Is there a gap in a qubit chain with the moves 010 ↔ 100 and 011 ↔ 101?

Each site of an infinite chain has the states |0⟩, |1⟩, and H = Σhᵢ, where hᵢ acts on 3 consecutive sites as P₁ + P₂ + (1/2)P₃, with orthogonal projectors on
P₁: |010⟩ − |100⟩
P₂: 2|011⟩ − |101⟩
P₃: |001⟩
Bound Δ, the infimum of the positive spectrum over all finite defects and domain walls between zero-energy states.

All bounds are rounded outwards (lower ones down, upper ones up). The percentage width comes from the printed bounds, as does the percentage after “at least”, which is rounded down.

The moves conserve the count N(1). Up to period 3, the repeating patterns on which no term acts are 0 and 1.

Upper bounds. H maps a finite defect in such patterns only to other shapes and positions of it, and any positive level among these is at least Δ (z is the Bloch phase per step, tried at ±1). A search of hundreds of defects for low levels gave these examples:
- …000 1 000… only hops, in steps of 1. On it 2H = 3 − z − z⁻¹. At z = 1 this is 1/2.
- …111 0 111… only hops, in steps of 1. On it 5H = 5 − 2z − 2z⁻¹. At z = 1 this is 1/5.
- …111 000… reaches more than 1000 shapes. Keeping 3, 10, 40, 200, 1000 of them, always adding the narrowest neighbour (widths up to 3, 5, 7, 9, 11), and minimizing ⟨H²⟩/⟨H⟩, which ignores zero modes, gives Δ ≤ 0.483, 0.202, 0.1351, 0.12893, 0.128574.

On 4 sites, h₁+h₂ splits the strings on which it acts into connected classes:
0001: 1/2
0010 0100 1000: [[2,−1,0], [−1,2,−1], [0,−1,1]]/2, characteristic polynomial 8x³ − 20x² + 12x − 1, eigenvalues 0.0990, 0.777, 1.62
0011 0101 1001: [[13,−4,0], [−4,7,−5], [0,−5,10]]/10, characteristic polynomial 40x³ − 120x² + 100x − 17, eigenvalues 0.227, 1.16, 1.61
0110 1010 1100: [[8,−4,0], [−4,7,−5], [0,−5,5]]/10, characteristic polynomial x(10x² − 20x + 9), eigenvalues 0, (10 − √10)/10, (10 + √10)/10
0111 1011 1101: [[4,−2,0], [−2,5,−2], [0,−2,1]]/5, eigenvalues 0, 3/5, 7/5

On 5 sites, h₁+h₂+h₃ has these lowest classes:
00001: 1/2
00010 00100 01000 10000: [[2,−1,0,0], [−1,3,−1,0], [0,−1,2,−1], [0,0,−1,1]]/2, characteristic polynomial 16x⁴ − 64x³ + 80x² − 34x + 3, eigenvalues 0.118, 0.653, 1.20, 2.03
00110 01010 01100 10010 10100 11000: [[13,−4,0,0,0,0], [−4,12,−5,−5,0,0], [0,−5,13,0,−4,0], [0,−5,0,15,−5,0], [0,0,−4,−5,12,−5], [0,0,0,0,−5,5]]/10, characteristic polynomial 1600x⁶ − 11200x⁵ + 30080x⁴ − 38800x³ + 24232x² − 6272x + 389, eigenvalues 0.0880, 0.478, 1.13, 1.38, …
00111 01011 01101 10011 10101 11001: [[13,−4,0,0,0,0], [−4,15,−4,−5,0,0], [0,−4,10,0,−4,0], [0,−5,0,18,−4,0], [0,0,−4,−4,9,−5], [0,0,0,0,−5,10]]/10, eigenvalues 0.179, 0.750, 1.13, 1.42, …
01110 10110 11010 11100: [[8,−4,0,0], [−4,10,−4,0], [0,−4,7,−5], [0,0,−5,5]]/10, characteristic polynomial x(x − 1)(50x² − 100x + 37), eigenvalues 0, (10 − √26)/10, 1, (10 + √26)/10
01111 10111 11011 11101: [[4,−2,0,0], [−2,5,−2,0], [0,−2,5,−2], [0,0,−2,1]]/5, characteristic polynomial x(x − 1)(25x² − 50x + 17), eigenvalues 0, (5 − 2√2)/5, 1, (5 + 2√2)/5

Lower bounds. Let εₘ be the least nonzero level of m consecutive terms with open ends. Terms more than 2 apart commute, so their products are ≥ 0, and ‖h‖ ≤ 1. Squaring the block and adding its translates, as Knabe did, then gives Δ ≥ (mεₘ − 2²)/(m − 2), which no length below makes positive. More flexibly, a semidefinite program makes Σᵢⱼhᵢhⱼ/(m − |i − j|) − γΣhᵢ/m + Y⊗1 − 1⊗Y ≥ 0 on the block, where Y acts on the excited states of m − 1 terms, within each class of strings that they connect. Over all translates Y cancels and only distant products are missing, so H² ≥ γH and Δ ≥ γ.
m | largest matrix | εₘ ≥ | in the class of | unknowns in Y | γ | seconds
3 | 6 | 0.0880 | 00110 | 19 | 0.107 | 0.03
4 | 10 | 0.0834 | 001110 | 75 | 0.1229 | 0.04
5 | 20 | 0.0818 | 0011110 | 271 | 0.1275 | 0.08
6 | 35 | 0.0812 | 00111110 | 973 | 0.12837 | 0.4
7 | 70 | 0.0810 | 001111110 | 3543 | 0.128517 | 6
8 | 126 | 0.0810 | 0011111110 | – | not run | 0.06
9 | 252 | 0.0810 | 00111111110 | – | not run | 0.2

What mattered at m = 6. Each version of that inequality is limited by a worst block state (uncertified), whose products at distance 0, 1, … add up to about the best γ, in units of its energy. With Y = 0 it has <1, <1, 2, 8, 59, 31% of its energy on successive terms, whereas Y forces equal shares.
version | % of its energy in the leading parts of h | products by distance | γ
Y = 0 | P₃: 54, P₁: 39, P₂: 7 | 0.728, −0.727, −0.059, ≈0, ≈0, ≈0 | none
no products beyond distance 2 | P₁: 71, P₃: 28, P₂: 1 | 0.861, −0.866, 0.124 | 0.1186
full | P₁: 73, P₃: 26, P₂: 1 | 0.868, −0.869, 0.120, 0.005, 0.003, 0.001 | 0.12837

So 0.128517 ≤ Δ ≤ 0.128574, a width of 0.044% of the upper bound. The level ε₉ ≤ 0.0811, with ≈0, ≈0, <1, <1, 1, 2, 9, 59, 29% of its energy on successive terms, lies at least 36% below Δ: the ends put it inside the bulk gap.